Frustrating spins 1/2 and 5/2 on a 10-site fragment of the face-centred cubic lattice

Sites 1, 2, 4…10 have spin s = 1/2; site 3 has spin s = 5/2. H = Σ J Sᵢ·Sⱼ over 22 bonds:
J = 3 on 1–2, 1–4, 2–5, 2–6, 2–7, 4–5, 4–6, 4–9, 6–10, 7–10, 8–10, 9–10
J = 2 on 1–3, 3–5
J = x on 1–5, 2–4, 5–7, 5–9, 6–7, 6–8, 6–9, 7–9
As x rises from 0, bound the first point x* at which the ground state's total spin changes.

Bounds are rounded outwards (lower ones down, upper ones up), and the intercepts and slopes of the states' lines are rounded up. Percentages come from the printed bounds.

Write H = A + xB. For x ≤ 0, Lieb–Mattis applies to the sublattices {1,5…9} and {2,3,4,10}, of spins 6×1/2 = 3 and 3×1/2 + 5/2 = 4, so S = 1. Let E be the lowest energy with S = 1, and F that of the other 7 sectors. Certified diagonalization (<0.1 s) gives, at x = 0:
S | multiplets | energy ≥ | slope ⟨B⟩ ≤
0 | 27 | −13.963 | 1.801
1 | 83 | −19.202 | 1.805
2 | 126 | −18.645 | 1.632
3 | 126 | −17.075 | 1.406
4 | 84 | −13.335 | 1.437
The 3 sectors left out have energy ≥ −5.927.

Split B into solvable pieces, with S(…) summing spins:
  S₆·S(7,8,9) ≥ −(1/2)×(3/2 + 1) = −1.25
  0.5 S(5,7,9)² ≥ 0.5×(1/2)×(3/2) = 0.375
  S₁·S₅ ≥ −(1/2)×(1/2 + 1) = −0.75
  S₂·S₄ ≥ −(1/2)×(1/2 + 1) = −0.75
Subtract the squares' s(s+1) terms, 1.5×0.75 = 1.125. So B ≥ −1.25 + 0.375 − 0.75 − 0.75 − 1.125 = −3.5. By Weyl, F ≥ −18.645 − 3.5x while E's state at x = 0 gives E ≤ −19.201 + 1.805x, so x* ≥ 0.556/5.305 ≥ 0.104.

E and F are concave, so they lie above their chords and below their states' lines ⟨A⟩ + x⟨B⟩. The spin holds while one of E's lines is under F's chords, and has changed once one of F's lines is under E's chords. A coarse scan first finds the spin changed at x = 2, so start there.
x = 2: E ≥ −15.946 with line −18.524 + 1.29x, and F ≥ −16.3 (S = 2) with line −15.251 − 0.523x.
  −19.201 + 1.805x minus F's chord is −0.556 at 0 and 0.709 at 2, so x* ≥ 2×0.556/1.265 ≥ 0.87.
  −15.251 − 0.523x minus E's chord is 3.951 at 0 and −0.351 at 2, so x* ≤ 2×3.951/4.302 ≤ 1.84.
x = 1.5: E ≥ −16.656 with line −18.947 + 1.528x, and F ≥ −16.514 (S = 2) with line −18.141 + 1.086x.
  [0, 1.5] is safe: at worst, at 1.5, −16.655 < −16.514.
  −18.947 + 1.528x minus F's chord is −0.141 at 1.5 and 0.409 at 2, so x* ≥ 1.5 + 0.5×0.141/0.55 ≥ 1.62.
  −15.251 − 0.523x minus E's chord is 0.6205 at 1.5 and −0.351 at 2, so x* ≤ 1.5 + 0.5×0.6205/0.9715 ≤ 1.82.
x = 1.7: E ≥ −16.358 with line −18.819 + 1.449x, and F ≥ −16.312 (S = 2) with line −17.898 + 0.934x.
  [1.5, 1.7] is safe: at worst, at 1.7, −16.355 < −16.312.
  −18.819 + 1.449x minus F's chord is −0.0437 at 1.7 and 0.379 at 2, so x* ≥ 1.7 + 0.3×0.0437/0.4227 ≥ 1.731.
  −17.898 + 0.934x minus E's chord is 0.0478 at 1.7 and −0.084 at 2, so x* ≤ 1.7 + 0.3×0.0478/0.1318 ≤ 1.809.
x = 1.85: E ≥ −16.146 with line −18.69 + 1.376x, and F ≥ −16.226 (S = 2) with line −15.38 − 0.456x.
  −18.819 + 1.449x minus F's chord is −0.0437 at 1.7 and 0.08765 at 1.85, so x* ≥ 1.7 + 0.15×0.0437/0.13135 ≥ 1.749.
  −17.898 + 0.934x minus E's chord is 0.0478 at 1.7 and −0.0241 at 1.85, so x* ≤ 1.7 + 0.15×0.0478/0.0719 ≤ 1.800.
x = 1.77: E ≥ −16.257 with line −18.7634 + 1.4161x, and F ≥ −16.2479 (S = 2) with line −17.7952 + 0.8743x.
  [1.7, 1.77] is safe: at worst, at 1.77, −16.256 < −16.248.
  −18.7634 + 1.4161x minus F's chord is −0.009003 at 1.77 and 0.082385 at 1.85, so x* ≥ 1.77 + 0.08×0.009003/0.091388 ≥ 1.777.
  −17.7952 + 0.8743x minus E's chord is 0.009311 at 1.77 and −0.031745 at 1.85, so x* ≤ 1.77 + 0.08×0.009311/0.041056 ≤ 1.789.
x = 1.795: E ≥ −16.2217 with line −18.7416 + 1.4039x, and F ≥ −16.2263 (S = 2) with line −17.7558 + 0.8522x.
  −18.7634 + 1.4161x minus F's chord is −0.009003 at 1.77 and 0.0047995 at 1.795, so x* ≥ 1.77 + 0.025×0.009003/0.0138025 ≥ 1.7863.
  −17.7558 + 0.8522x minus E's chord is 0.009594 at 1.77 and −0.004401 at 1.795, so x* ≤ 1.77 + 0.025×0.009594/0.013995 ≤ 1.7872.

So 1.7863 ≤ x* ≤ 1.7872. The width is 0.050% of the lower end, and Weyl's bound reached 5.8% of that end. To first order in x, S = 2 would cross at (−18.645 + 19.202)/(1.805 − 1.632) ≈ 3.22. Classical spins start to cant near 1.25. Further diagonalization finds a ground state with S = 2 at x = 1.8, 2, 3, 4, 6, 10 and 20.